Two equal rooms joined by three doors

The hard box 0 < x < 8, 0 < y < 8 has a thin hard wall at x = 4, open for 0 < y < 2, 4 < y < 5 and 6 < y < 7. Bound the lowest levels of the continuum −∇².

Bounds, including those on the lowest level's shift, are rounded outwards (lower ones down, upper ones up). Gaps and the shift come from the printed numbers.

Without the wall, the first levels are π²/32 = 0.3084 and 5π²/64 = 0.771063. With the doors shut, the first is 5π²/64 = 0.771063. At energy E, the mode sin qy with q = mπ/8 has κ = √(q² − E), and with unit value at the wall and zero at both ends, its slope drops there by D = 2κ coth 4κ.

Weinstein's method lowers the levels by relaxing ψ = 0 on the wall to the single condition ∫gψ dy = 0. Take g = 9 on (2, 2.25), 5 on (2.25, 3.75), 12 on (3.75, 4), 11 on (5, 5.25), 5 on (5.25, 5.75), 8 on (5.75, 6), 5 on (7, 7.25) and 1 on (7.25, 8), so that G = ∫g sin qy dy = [9 cos(2q) − 4 cos(9q/4) + 7 cos(15q/4) − 12 cos(4q) + 11 cos(5q) − 6 cos(21q/4) + 3 cos(23q/4) − 8 cos(6q) + 5 cos(7q) − 4 cos(29q/4) − cos(8q)]/q. At E = 0.705:

m | κ | D | G | G²/D ≤
1 | 0.74215i | −8.494 | 18.063 | −38.41
2 | 0.2969i | 0.2394 | 0.120 | 0.07
3 | 0.8264 | 1.657 | −1.752 | 1.86
4 | 1.3276 | 2.655 | −3.720 | 5.22
5 | 1.775 | 3.550 | −4.960 | 6.94
6 | 2.2015 | 4.403 | 1.597 | 0.58
7 | 2.6175 | 5.235 | 3.747 | 2.69
8 | 3.0273 | 6.055 | −5.311 | 4.66
9 | 3.433 | 6.866 | 5.285 | 4.07
10 | 3.836 | 7.672 | 4.400 | 2.53

The later terms add at most 9.72, for a total of at most −0.07. A negative total means that the constraint removes the one level below E, so λ₁ ≥ 0.705. From above, let ψ solve −∇²ψ = Eψ in each room. Across the doors it is piecewise linear, with 0 at the ends and 4 at 1, 5 at 1.5, 6 at 4.5 and 3 at 6.5. Its transform is F = [2 sin(q) + 12 sin(3q/2) − 10 sin(2q) − 12 sin(4q) + 24 sin(9q/2) − 12 sin(5q) − 6 sin(6q) + 12 sin(13q/2) − 6 sin(7q)]/q². At E = 0.726:

m | κ | D | F | F²D ≤
1 | 0.756166i | −12.875 | 6.1054 | −479.9
2 | 0.3304i | 0.1682 | 1.553 | 0.5
3 | 0.8136 | 1.632 | 3.723 | 22.7
4 | 1.3196 | 2.639 | 5.257 | 73.0
5 | 1.769 | 3.538 | 4.728 | 79.1
6 | 2.1967 | 4.393 | −0.726 | 2.4
7 | 2.6135 | 5.227 | −1.845 | 17.8
8 | 3.024 | 6.048 | 2.432 | 35.8
9 | 3.430 | 6.860 | −2.8287 | 54.9
10 | 3.8334 | 7.667 | −2.614 | 52.4

The later terms add at most 132.6, for a total of at most −8.7. This has the sign of ∫|∇ψ|² − Eψ², so λ₁ ≤ 0.726. With several functions of each kind the sums become matrices, whose negative eigenvalues count the levels. The first row below starts afresh, with a constant g on each piece of wall and a single hat function in each door, and later rows subdivide these, most finely near the wall's tips. Levels that the first row already fixes to within 0.05% are left out.

functions g, ψ | λ₁ | λ₃ | λ₅ | λ₁'s gap/shift | time
3, 3 | 0.693 to 0.730 | 1.05 to 1.17 | 1.63 to 1.88 | 62% | 0.2 s
13, 9 | 0.705 to 0.718 | 1.125 to 1.141 | 1.817 to 1.843 | 22% | 0.2 s
24, 20 | 0.7094 to 0.7125 | 1.130 to 1.135 | 1.825 to 1.833 | 5.2% | 0.3 s
51, 47 | 0.71079 to 0.71104 | 1.132 to 1.133 | 1.828 to 1.830 | 0.42% | 0.7 s

The shift of λ₁ from the shut room is 0.06002 to 0.06028, and the table divides by the first. This shift is also the splitting from the lowest odd state, since that ignores the doors.